# Anderson's bound from overlapping clusters, with boundary terms: 6 electrons in 5 orbitals of ZnClH₂⁻

ZnClH₂⁻, trigonal planar at the metal. It lies in the yz plane. Bond lengths in Å: Zn–H4 1.58. We keep 6 electrons in 5 atom-centred combinations of RHF/def2-SVP orbitals, and freeze the other 44. They are 1 = sp(Zn→H4), 2 = s(H4), 3 = px(Cl), 4 = p(Cl), 5 = px(Zn). Only the Coulomb integrals (pp|qq) and the larger exchange integrals (pq|pq) are kept, and the mean field of the others is included in h. Off-diagonal elements of h that are smaller than 40 millihartree are dropped.

H = Σ h_pq E_pq + ½ Σ (pq|rs) (E_pq E_rs − δ_qr E_ps), where E_pq = a†_p↑ a_q↑ + a†_p↓ a_q↓. It is defined by these rounded integrals, in units of 10 millihartree, with h_pq = h_qp and (pq|rs) = (qp|rs) = (rs|pq). Any others are zero.
h11 = −102, h22 = −130, h33 = −199, h44 = −198, h55 = −101, h12 = −30, h14 = 6, h35 = −6
(11|11) = 37, (11|22) = 38, (11|33) = 20, (11|44) = 20, (11|55) = 32, (22|22) = 83, (22|33) = 16, (22|44) = 16, (22|55) = 27, (33|33) = 53, (33|44) = 47, (33|55) = 22, (44|44) = 52, (44|55) = 21, (55|55) = 36
(15|15) = 5, (34|34) = 3

Proved bounds are rounded outwards, and the gaps between them come from the printed numbers. Means, estimates and other approximate numbers below are rounded one at a time, so a list of them can miss its exact total in the last digit, and one that shows as zero may just be small. The bounds and gains that are used to compare choices come from unrounded coefficients, so a proof with rounded ones can differ from them. Choices that are combined are tuned again together, so their gains do not simply add.

The aim is to bound the lowest energy E of 6 electrons from below. If H is a sum of terms H_c on small clusters, and each has the lowest level e_c, then every H_c − e_c is a sum of squares, and E ≥ Σ e_c. Let z1 = E_11 − 1 be the excess of electrons in orbital 1, S1 its spin, T12 = E_12 + E_21 a hop and P12 = (E_12² + E_21²)/2 a pair hop, and so on.

## A trial state

For an upper bound use a Gutzwiller state ψ. Start from the determinant with these molecular orbitals, given as unnormalized combinations of orbitals 1 to 5:
two electrons in each of (31, 50, 0, 0, 0), (0, 0, 25, 0, 3) and (−1, 1, 0, 25, 0)
Expand it in occupations of the original orbitals, and multiply each term by g_p for every doubly occupied p, with g = (1, 0.7, 0.8, 0.9, 0.8).
Summing exactly over its determinants gives ⟨z⟩ ≈ (−0.24, 0.25, 0.96, 0.99, −0.96) and E ≤ −611.84.

## Making H short-ranged

Choose a few clusters so that every hop and exchange integral lies in one, preferring those whose couplings are strong and share an orbital: A = {1, 2, 4}, B = {1, 2, 5} and C = {3, 4, 5}. We allow at most four clusters of three orbitals, and stop sooner if an extra one would add little in that respect.
In terms of the z, H has the constant −475, the linear terms 24 z1 + 8.5 z2 − 69 z3 − 69.5 z4 + 16.5 z5, and the repulsion ½ Σ J_pq z_p z_q, with J_pq = (pp|qq) − ½ (pq|pq) for p ≠ q and J_pp = (pp|pp). An exchange integral also contributes (pq|pq)(P_pq − 2 S_p·S_q). The repulsion reaches beyond the clusters, so split it into a part that fits inside them and a long-ranged part W(z) that is a sum of squares when the charges add up to zero. The more is kept inside, the less is lost with W. Tuned numerically for clusters that share each term equally, and rounded, the part inside is
3.4 z1² + 30.3 z2² + 20.5 z3² + 21 z4² + z5² + 11.8 z1 z2 − 1.5 z1 z5 + 35.5 z3 z4 − 0.9 z3 z5
Exact elimination shows that the rest, W, is nonnegative for charges that add up to zero. So W(z − m) ≥ 0 for m = (−0.2, 0.2, 1, 1, −1), which is near ⟨z⟩ and has the same sum as z. Dropping that square leaves W(z) − W(z − m), which has at most a constant and terms that are linear in z. Since Σ z = 1, we can also take a tuned chemical potential μ = 24.7 from every linear term and put it in the constant, which matters because the number of electrons in a cluster is not fixed. Then
H ≥ −443.604 + 7.5 z1 − 11.96 z2 − 95.4 z3 − 96 z4 + 0.9 z5 + 3.4 z1² + 30.3 z2² + 20.5 z3² + 21 z4² + z5² + 11.8 z1 z2 − 1.5 z1 z5 + 35.5 z3 z4 − 0.9 z3 z5 − 30 T12 + 6 T14 − 10 S1·S5 + 5 P15 − 6 S3·S4 + 3 P34 − 6 T35

## Equal shares

Divide each term about equally among the clusters that contain it:
HA = 3.8 z1 − 6 z2 − 48 z4 + 1.7 z1² + 15.2 z2² + 10.5 z4² + 5.9 z1 z2 − 15 T12 + 6 T14
HB = 3.7 z1 − 5.96 z2 + 0.5 z5 + 1.7 z1² + 15.1 z2² + 0.5 z5² + 5.9 z1 z2 − 15 T12 − 1.5 z1 z5 − 10 S1·S5 + 5 P15
HC = −95.4 z3 − 48 z4 + 0.4 z5 + 20.5 z3² + 10.5 z4² + 0.5 z5² + 35.5 z3 z4 − 6 S3·S4 + 3 P34 − 0.9 z3 z5 − 6 T35

| cluster | lowest level, rounded down, with its three best numbers of electrons |
| --- | --- |
| A | −48.62 with 3 (doublet); −64.37 with 4 (singlet); −45.51 with 5 (doublet) |
| B | −26.51 with 2 (singlet); −26.44 with 3 (doublet); −24.97 with 4 (singlet) |
| C | −77.72 with 4 (singlet); −77.78 with 5 (doublet); −76.9 with 6 (singlet) |

So E ≥ −443.604 − 64.37 − 26.51 − 77.78 = −612.264.

## Where the clusters disagree

The bound can be low because we dropped a square, or because the separate ground states of the clusters fail to fit together into one state of all the electrons. To fit, they must at least agree about the orbitals that they share. We compare seven types of operator on those orbitals: charges, squared charges, products of charges, hops, spin couplings, pair hops and hops times charges, by which we mean (z_p + z_q) T_pq. Here are the means in those ground states, for up to three operators of each type, on which they differ most.

| operator | in each cluster | in ψ |
| --- | --- | --- |
| z5 | −1.00 in B, 0.02 in C | −0.96 |
| z5² | 1.00 in B, 0.02 in C | 0.96 |

Adding x times an operator to one cluster and taking it from another leaves the sum unchanged. To first order it raises the bound by x times the difference of the means, so it should be added where its mean is larger. But that holds only until another level of a cluster becomes its lowest, which can be almost at once, as tuning μ tends to leave two levels nearly tied. So the means are only a guide. Even operators that aren't in H can be moved.

Here is the bound when some types of operator may be moved in the best way, with μ and the split of the repulsion tuned again each time (computed, not proved). With exactly equal shares it is about −612.14, and all the types together would give about −611.90. To find which of them matter, add them one at a time, best first. Stop at four, or once all the rest would gain less than 1 millihartree or 8% of the remaining gap to the upper bound. Besides rounding, two things can make a proof fall short of these bounds: its tuning favours small coefficients, and leaves W a safety margin.

Alone: charges, −611.91; squared charges, −611.95; products of charges, −612.14; hops, −612.14; spin couplings, −612.14; pair hops, −612.14; hops times charges, −611.95. Take the charges.

## A second bound

Tuned again for that choice, and rounded, the part inside is
4.3 z1² + 31.3 z2² + 20.2 z3² + 20.1 z4² + 2.2 z5² + 13.7 z1 z2 + 1.5 z2 z5 + 33.5 z3 z4 − 0.4 z4 z5
Exact elimination shows that the new W is also nonnegative for charges that add up to zero. With the same m, and μ = 25.8,
H ≥ −445.004 + 7.88 z1 − 11.58 z2 − 93 z3 − 93.7 z4 + 1.7 z5 + 4.3 z1² + 31.3 z2² + 20.2 z3² + 20.1 z4² + 2.2 z5² + 13.7 z1 z2 + 1.5 z2 z5 + 33.5 z3 z4 − 0.4 z4 z5 − 30 T12 + 6 T14 − 10 S1·S5 + 5 P15 − 6 S3·S4 + 3 P34 − 6 T35

Letting the charges move, and rounding, gives
HA = 20.6 z1 + 10.4 z2 − 50.6 z4 + 2.1 z1² + 15.7 z2² + 10.1 z4² + 6.8 z1 z2 − 15 T12 + 6 T14
HB = −12.72 z1 − 21.98 z2 + 1.1 z5 + 2.2 z1² + 15.6 z2² + 1.1 z5² + 6.9 z1 z2 − 15 T12 − 10 S1·S5 + 5 P15 + 1.5 z2 z5
HC = −93 z3 − 43.1 z4 + 0.6 z5 + 20.2 z3² + 10 z4² + 1.1 z5² + 33.5 z3 z4 − 6 S3·S4 + 3 P34 − 6 T35 − 0.4 z4 z5

| cluster | lowest level, rounded down, with its three best numbers of electrons |
| --- | --- |
| A | −48.49 with 2 (singlet); −67.34 with 3 (doublet); −67.26 with 4 (singlet) |
| B | −26.39 with 2 (singlet); −26.36 with 3 (doublet); −24.73 with 4 (triplet) |
| C | −73.29 with 3 (doublet); −73.32 with 4 (singlet); −73.27 with 5 (doublet) |

So E ≥ −445.004 − 67.34 − 26.39 − 73.32 = −612.054.

The lower bound is at most 0.22 below the upper bound. Evaluating each nonnegative part in ψ shows where that slack lies.

| part | slack |
| --- | --- |
| the dropped square W(z − m) | 0.04 |
| cluster A, above its lowest level | 0.09 |
| cluster B, above its lowest level | 0.07 |
| cluster C, above its lowest level | 0.01 |
| rounding of the total and of the rows above | 0.01 |

## Result

So, rounding outwards, −612.06 ≤ E ≤ −611.84 is proved for this Hamiltonian. The window is 0.22 wide (about 2.2 millihartree). Diagonalizing in floating point gives E ≈ −611.88, which isn't part of the proof.

# The same method for one B–C σ bond and one C–H σ bond of the molecule CH₆BN (SMILES BCN) with its C–H7 bond stretched to 2.80 Å

The molecule CH₆BN (SMILES BCN), with its C–H7 bond stretched from 1.10 to 2.80 Å. Bond lengths in Å: B–C 1.57. We keep 4 electrons in 4 atom-centred combinations of RHF/cc-pVDZ orbitals, and freeze the other 20. They are 1 = sp(B→C), 2 = sp(C→B), 3 = p(C→H7), 4 = s(H7). Only the Coulomb integrals (pp|qq) and the larger exchange integrals (pq|pq) are kept, and the mean field of the others is included in h. Off-diagonal elements of h that are smaller than 30 millihartree are dropped.

H = Σ h_pq E_pq + ½ Σ (pq|rs) (E_pq E_rs − δ_qr E_ps), where E_pq = a†_p↑ a_q↑ + a†_p↓ a_q↓. It is defined by these rounded integrals, in units of 10 millihartree, with h_pq = h_qp and (pq|rs) = (qp|rs) = (rs|pq). Any others are zero.
h11 = −121, h22 = −173, h33 = −148, h44 = −104, h12 = −41, h13 = 3, h23 = −3, h34 = −7
(11|11) = 63, (11|22) = 47, (11|33) = 34, (11|44) = 17, (22|22) = 84, (22|33) = 58, (22|44) = 20, (33|33) = 57, (33|44) = 23, (44|44) = 53
(23|23) = 6

The aim is to bound the lowest energy E of 4 electrons from below.

## A trial state

For an upper bound use a Gutzwiller state ψ. Start from the determinant with these molecular orbitals, given as unnormalized combinations of orbitals 1 to 4:
two electrons in each of (22, 25, 0, 0) and (−1, 1, 15, 50)
Expand it in occupations of the original orbitals, and multiply each term by g_p for every doubly occupied p, with g = (0.8, 0.9, 0.9, 0.15).
Summing exactly over its determinants gives ⟨z⟩ ≈ (−0.15, 0.16, −0.08, 0.08) and E ≤ −427.19.

## Making H short-ranged

Choose a few clusters so that every hop and exchange integral lies in one, preferring those whose couplings are strong and share an orbital: A = {1, 2, 3} and B = {2, 3, 4}. We allow at most four clusters of three orbitals, and stop sooner if an extra one would add little in that respect.
In terms of the z, H has the constant −350, the linear terms 8.5 z1 − 9 z2 − 7.5 z3 − 17.5 z4, and the repulsion ½ Σ J_pq z_p z_q, with J_pq = (pp|qq) − ½ (pq|pq) for p ≠ q and J_pp = (pp|pp). An exchange integral also contributes (pq|pq)(P_pq − 2 S_p·S_q). The repulsion reaches beyond the clusters, so split it into a part that fits inside them and a long-ranged part W(z) that is a sum of squares when the charges add up to zero. Tuned numerically for clusters that share each term equally, and rounded, the part inside is
1.2 z1² − 0.5 z2² + 7.3 z3² + 39.7 z4² − 25.7 z1 z2 − 17.3 z1 z3 − 8.6 z2 z3 − 9.2 z2 z4 + 15.1 z3 z4
Exact elimination shows that the rest, W, is nonnegative for charges that add up to zero. So W(z − m) ≥ 0 for m = (−0.2, 0.2, −0.1, 0.1), which is near ⟨z⟩ and has the same sum as z. Dropping that square leaves W(z) − W(z − m), which has at most a constant and terms that are linear in z. Since Σ z = 0, we can also take a tuned chemical potential μ = −10.7 from every linear term and put it in the constant, which matters because the number of electrons in a cluster is not fixed. Then
H ≥ −350.003 + 18.19 z1 + 0.72 z2 + 2.21 z3 − 7.79 z4 + 1.2 z1² − 0.5 z2² + 7.3 z3² + 39.7 z4² − 25.7 z1 z2 − 17.3 z1 z3 − 8.6 z2 z3 − 9.2 z2 z4 + 15.1 z3 z4 − 41 T12 + 3 T13 − 3 T23 − 12 S2·S3 + 6 P23 − 7 T34

## Equal shares

Divide each term about equally among the clusters that contain it:
HA = 18.19 z1 + 0.4 z2 + 1.1 z3 + 1.2 z1² − 0.3 z2² + 3.6 z3² − 25.7 z1 z2 − 41 T12 − 17.3 z1 z3 + 3 T13 − 4.3 z2 z3 − 1.5 T23 − 6 S2·S3 + 3 P23
HB = 0.32 z2 + 1.11 z3 − 7.79 z4 − 0.2 z2² + 3.7 z3² + 39.7 z4² − 4.3 z2 z3 − 1.5 T23 − 6 S2·S3 + 3 P23 − 9.2 z2 z4 + 15.1 z3 z4 − 7 T34

| cluster | lowest level, rounded down, with its three best numbers of electrons |
| --- | --- |
| A | −71.46 with 2 (singlet); −71.44 with 3 (doublet); −65.76 with 4 (singlet) |
| B | −6.61 with 2 (singlet); −6.74 with 3 (doublet); −6.78 with 4 (singlet) |

So E ≥ −350.003 − 71.46 − 6.78 = −428.243.

## Where the clusters disagree

The bound can be low because we dropped a square, or because the separate ground states of the clusters fail to fit together into one state of all the electrons. Here are the means in those ground states, for up to three operators of each type, on which they differ most.

| operator | in each cluster | in ψ |
| --- | --- | --- |
| z2 | 0.26 in A, 0.98 in B | 0.16 |
| z3 | −1.00 in A, −0.12 in B | −0.08 |
| z2² | 0.47 in A, 0.98 in B | 0.44 |
| z3² | 1.00 in A, 0.22 in B | 0.14 |
| z2 z3 | −0.26 in A, −0.14 in B | −0.02 |
| T23 | −0.08 in A, 0.29 in B | 0.10 |
| P23 | −0.04 in A, −0.01 in B | 0.00 |
| (z2 + z3) T23 | 0.03 in A, 0.25 in B | −0.03 |

Here is the bound when some types of operator may be moved in the best way, with μ and the split of the repulsion tuned again each time (computed, not proved). With exactly equal shares it is about −428.12, and all the types together would give about −427.59.

Alone: charges, −427.96; squared charges, −428.09; products of charges, −428.11; hops, −428.05; spin couplings, −427.95; pair hops, −428.11; hops times charges, −428.07. Take the spin couplings.

Adding next: charges, −427.80; squared charges, −427.92; products of charges, −427.95; hops, −427.84; pair hops, −427.95; hops times charges, −427.90. Take the charges.

Adding next: squared charges, −427.68; products of charges, −427.78; hops, −427.65; pair hops, −427.80; hops times charges, −427.76. Take the hops.

## A second bound

Tuned again for that choice, and rounded, the part inside is
0.2 z2² + 1.4 z3² + 32.5 z4² − 26.2 z1 z2 − 16.2 z1 z3 − 5.2 z2 z3 − 7.1 z2 z4 + 2 z3 z4
Exact elimination shows that the new W is also nonnegative for charges that add up to zero. With the same m, and μ = −9.5,
H ≥ −350.007 + 16.72 z1 − 0.73 z2 + 0.68 z3 − 9.28 z4 + 0.2 z2² + 1.4 z3² + 32.5 z4² − 26.2 z1 z2 − 16.2 z1 z3 − 5.2 z2 z3 − 7.1 z2 z4 + 2 z3 z4 − 41 T12 + 3 T13 − 3 T23 − 12 S2·S3 + 6 P23 − 7 T34

Letting the spin couplings, charges and hops move, and rounding, gives
HA = 16.72 z1 − 1.2 z2 − 1.8 z3 + 0.1 z2² + 0.7 z3² − 26.2 z1 z2 − 41 T12 − 16.2 z1 z3 + 3 T13 − 2.6 z2 z3 − 2.7 T23 − 11.7 S2·S3 + 3 P23
HB = 0.47 z2 + 2.48 z3 − 9.28 z4 + 0.1 z2² + 0.7 z3² + 32.5 z4² − 2.6 z2 z3 − 0.3 T23 − 0.3 S2·S3 + 3 P23 − 7.1 z2 z4 + 2 z3 z4 − 7 T34

| cluster | lowest level, rounded down, with its three best numbers of electrons |
| --- | --- |
| A | −71.79 with 2 (singlet); −71.83 with 3 (doublet); −71.87 with 4 (singlet) |
| B | −5.97 with 1 (doublet); −5.96 with 2 (singlet); −5.89 with 4 (singlet) |

So E ≥ −350.007 − 71.87 − 5.97 = −427.847.

The lower bound is at most 0.66 below the upper bound.

| part | slack |
| --- | --- |
| the dropped square W(z − m) | 0.11 |
| cluster A, above its lowest level | 0.33 |
| cluster B, above its lowest level | 0.20 |
| rounding of the total and of the rows above | 0.02 |

## Result

So, rounding outwards, −427.85 ≤ E ≤ −427.19 is proved for this Hamiltonian. The window is 0.66 wide (about 6.6 millihartree). Diagonalizing in floating point gives E ≈ −427.59, which isn't part of the proof.